The scattering length of the hard sphere with a van der Waals tail in the s wave, bounded by its Born series

In the continuum in three dimensions, H = −∇² + g v(r) (ħ = 1, mass ½), with v(r) = 1/r⁶ outside a hard core at r = 1, where the wavefunction vanishes. At zero energy and ℓ = 0 the radial function R approaches 1 − a/r. How tightly do N Born terms confine a at g = −28 and g = 800, and what changes with ℓ = 1?

Bounds are rounded outwards (lower ones down, upper ones up), as is the limit on the eigenvalues x, but coefficients in formulas go to the nearest. Percentages, except shares of μ, come from the printed numbers.

Expand r R = Σ(−g)ⁿfₙ from the free solution f₀ = r − 1. Later orders are bounded and solve −fₙ₊₁″ = v fₙ with fₙ₊₁(1) = 0. Then a = 1 + m₀g − m₁g² + m₂g³ − …, with mₙ = fₙ₊₁(∞).

v f₀ = 1/r⁵ − 1/r⁶
f₁ = 1/30 − 1/(12r³) + 1/(20r⁴)
m₀ = 1/30 ≈ 0.03333333
v f₁ = 1/(30r⁶) − 1/(12r⁹) + 1/(20r¹⁰)
f₂ = 11/12600 − 1/(600r⁴) + 1/(672r⁷) − 1/(1440r⁸)
m₁ = 11/12600 ≈ 0.0008730159
v f₂ = 11/(12600r⁶) − 1/(600r¹⁰) + 1/(672r¹³) − 1/(1440r¹⁴)
f₃ = 211/7722000 − 11/(252000r⁴) + 1/(43200r⁸) − 1/(88704r¹¹) + 1/(224640r¹²)
m₂ = 211/7722000 ≈ 0.00002732453
v f₃ = 211/(7722000r⁶) − 11/(252000r¹⁰) + 1/(43200r¹⁴) − 1/(88704r¹⁷) + 1/(224640r¹⁸)
f₄ = 419/477360000 − 211/(154440000r⁴) + 11/(18144000r⁸) − 1/(6739200r¹²) + 1/(21288960r¹⁵) − 1/(61102080r¹⁶)
m₃ = 419/477360000 ≈ 8.777443×10⁻⁷
m₄ = 1999/70543200000, m₅ ≈ 9.158067×10⁻¹⁰, m₆ ≈ 2.960391×10⁻¹¹

These are moments of a positive measure μ on the eigenvalues x of the Birman–Schwinger kernel K = √v (−∇²)⁻¹ √v, and a − 1 = ∫ g dμ/(1 + gx). Here Tr K = 1/20 = 0.05 and Tr K² = 1/900 ≈ 0.0011111, which exceeds each x², so 0 < x < 1/29. For g > −29, Jensen's inequality for dμ shows that 1 + (g/30)/(1 + 11g/420) is below a for repulsion and above it for attraction. For x dμ it gives a ≤ 1 + g/30 − (11g²/12600)/(1 + 1477g/47190). For (1 − 29x)dμ, whose mean is (m₁ − 29m₂)/(m₀ − 29m₁) = 4357/433290, it gives a ≥ 1 + 0.0113157g/(1 + 4357g/433290) + 0.0220177g/(1 + g/29). With m₀m₂ − m₁² = 1/6726720, m₀m₃ − m₁m₂ = 1/185068800 and m₁m₃ − m₂² ≈ 1.9655×10⁻¹¹, the two-point Gauss rule sharpens the first formula to 1 + (g/30 + 979g²/2891700)/(1 + 1001g/27540 + 0.000132213g²). Decimals are shown rounded, while these formulas, the Born sums and the bounds use unrounded ones. The tables use such rules for N moments, fixing nodes at the ends of the range as needed (Radau, Lobatto), and gaps are relative to a − 1 as found by direct integration.

At g = −28 the sector has no bound state, since 28 < 29:
N | Born sum | lower | upper | gap
1 | 0.06667 | −26.1 | 0.07 | 331%
2 | −0.6178 | −19.8 | −2.50 | 219%
3 | −1.218 | −17.4 | −5.46 | 151%
4 | −1.757 | −14.74 | −6.77 | 101%
5 | −2.245 | −9.19 | −6.8901 | 29%
6 | −2.686 | −7.10 | −6.89807 | 2.6%
7 | −3.086 | −6.9057 | −6.8983477 | 0.093%
Direct integration (uncertified) gives −6.8983570, so the four-term sum misses by 65% and the Gauss rule by 1.6%.

At g = 800 the series diverges, its radius being below m₀/m₁ ≈ 38.18:
N | Born sum | lower | upper | gap
1 | 27.67 | 1.93 | 27.7 | 993%
2 | −531.1 | 2.21 | 8.13 | 228%
3 | 13460 | 2.61 | 6.21 | 139%
4 | −346100 | 3.12 | 5.58 | 95%
5 | 8939000 | 3.16 | 3.97 | 31%
6 | −2.311×10⁸ | 3.504 | 3.93 | 16%
7 | 5.977×10⁹ | 3.511 | 3.637 | 4.9%
Direct integration (uncertified) gives 3.595, so the upper bound has 81% of the slack at N = 4.

With ℓ = 1, R approaches r − a/r², r²R = Σ(−g)ⁿfₙ, f₀ = r³ − 1 and −fₙ₊₁″ + 2fₙ₊₁′/r = v fₙ with fₙ₊₁(1) = 0:
v f₀ = 1/r³ − 1/r⁶
f₁ = 3/14 − 1/(4r) + 1/(28r⁴)
m₀ = 3/14 ≈ 0.2142857
v f₁ = 3/(14r⁶) − 1/(4r⁷) + 1/(28r¹⁰)
f₂ = 39/21560 − 3/(392r⁴) + 1/(160r⁵) − 1/(2464r⁸)
m₁ = 39/21560 ≈ 0.001808905
v f₂ = 39/(21560r⁶) − 3/(392r¹⁰) + 1/(160r¹¹) − 1/(2464r¹⁴)
f₃ = 271/8149680 − 39/(603680r⁴) + 3/(34496r⁸) − 1/(17280r⁹) + 1/(443520r¹²)
m₂ = 271/8149680 ≈ 0.00003325284
m₃ ≈ 6.658093×10⁻⁷
Now Tr K = 1/28 ≈ 0.035714 and Tr K² = 1/2156 ≈ 0.00046382, so 0 < x < 1/46. For g > −46, 1 + 0.145319g/(1 + 569g/267057) + 0.0689671g/(1 + g/46) ≤ a ≤ 1 + 3g/14 − (39g²/21560)/(1 + 271g/14742). At g = −28 that is −8.27 ≤ a ≤ −7.92, around the integrated −8.106, a gap of 3.8% instead of 151%. The Gauss rule 1 + (3g/14 + 0.00278003g²)/(1 + 6961g/325052 + 2281g²/89114256) gives a ≤ −8.086. Numerically, the largest x is 1/48.75 instead of 1/30.93, and its share of μ 36% instead of 78%.